Two unequal rooms joined by one door

The hard box 0 < x < 13, 0 < y < 6 has a thin hard wall at x = 8, open for 0 < y < 5. Bound the lowest levels of the continuum −∇².

Bounds, including those on the lowest level's shift, are rounded outwards (lower ones down, upper ones up). Gaps, percentages and the shift come from the printed numbers.

Without the wall, the first levels are 205π²/6084 = 0.3326 and 313π²/6084 = 0.5078. With the door shut, the first is 25π²/576 = 0.42837. At energy E, the mode sin qy with q = mπ/6 has κ = √(q² − E), and with unit value at the wall and zero at both ends, its slope drops there by D = κ(coth 8κ + coth 5κ).

Weinstein's method lowers the levels by relaxing ψ = 0 on the wall to the single condition ∫gψ dy = 0. Take g = 6 on (5, 5.25) and 1 on (5.25, 6), so that G = ∫g sin qy dy = [6 cos(5q) − 5 cos(21q/4) − cos(6q)]/q. At E = 0.348:

m | κ | D | G | G²/D ≤
1 | 0.271743i | −0.12866 | 0.8083 | −5.078
2 | 0.8652 | 1.731 | −1.4663 | 1.243
3 | 1.456 | 2.912 | 1.855 | 1.182
4 | 2.0096 | 4.019 | −1.910 | 0.908
5 | 2.5507 | 5.101 | 1.636 | 0.525
6 | 3.0857 | 6.171 | −1.103 | 0.198
7 | 3.6174 | 7.235 | 0.430 | 0.026
8 | 4.147 | 8.294 | 0.239 | 0.007
9 | 4.6753 | 9.351 | −0.768 | 0.064
10 | 5.203 | 10.41 | 1.057 | 0.108

The later terms add at most 0.617, for a total of at most −0.2. A negative total means that the constraint removes the one level below E, so λ₁ ≥ 0.348. From above, let ψ solve −∇²ψ = Eψ in each room. Across the door it is piecewise linear, with 0 at the ends and 2 at 2.5 and 1 at 4.5. Its transform is F = [13/10 sin(5q/2) + 3/2 sin(9q/2) − 2 sin(5q)]/q². At E = 0.355:

m | κ | D | F | F²D ≤
1 | 0.28433i | −0.1986 | 4.802 | −4.579
2 | 0.8612 | 1.723 | 0.8043 | 1.115
3 | 1.4534 | 2.907 | −0.7533 | 1.650
4 | 2.008 | 4.016 | 0.138 | 0.077
5 | 2.5493 | 5.099 | −0.2516 | 0.323
6 | 3.0846 | 6.169 | 0.2837 | 0.497
7 | 3.6164 | 7.233 | 0.021 | 0.004
8 | 4.1462 | 8.2924 | −0.16288 | 0.220
9 | 4.6746 | 9.349 | 0.096 | 0.087
10 | 5.202 | 10.40 | −0.0942 | 0.093

The later terms add at most 0.343, for a total of at most −0.17. This has the sign of ∫|∇ψ|² − Eψ², so λ₁ ≤ 0.355. With several functions of each kind the sums become matrices, whose negative eigenvalues count the levels. The first row below starts afresh, with a constant g on each piece of wall and a single hat function in each door, and later rows subdivide these, most finely near the wall's tips.

functions g, ψ | λ₁ | λ₂ | λ₃ | λ₄ | λ₁'s gap/shift | time
1, 1 | 0.345 to 0.365 | 0.514 to 0.528 | 0.8026 to 0.8073 | 1.181 to 1.213 | 25% | 0.1 s
3, 3 | 0.3486 to 0.3536 | 0.5165 to 0.5199 | 0.8034 to 0.8050 | 1.183 to 1.211 | 6.4% | 0.1 s
6, 7 | 0.34936 to 0.35024 | 0.5170 to 0.5176 | 0.8035 to 0.8039 | 1.183 to 1.187 | 1.1% | 0.2 s
13, 15 | 0.349578 to 0.349676 | 0.5171 to 0.5173 | 0.8036 to 0.8037 | 1.183 to 1.185 | 0.12% | 0.3 s

The shift of λ₁ from the shut room is 0.07869 to 0.07880, and the table divides by the first. That is 82% of what removing the wall would give, with 83% of it open.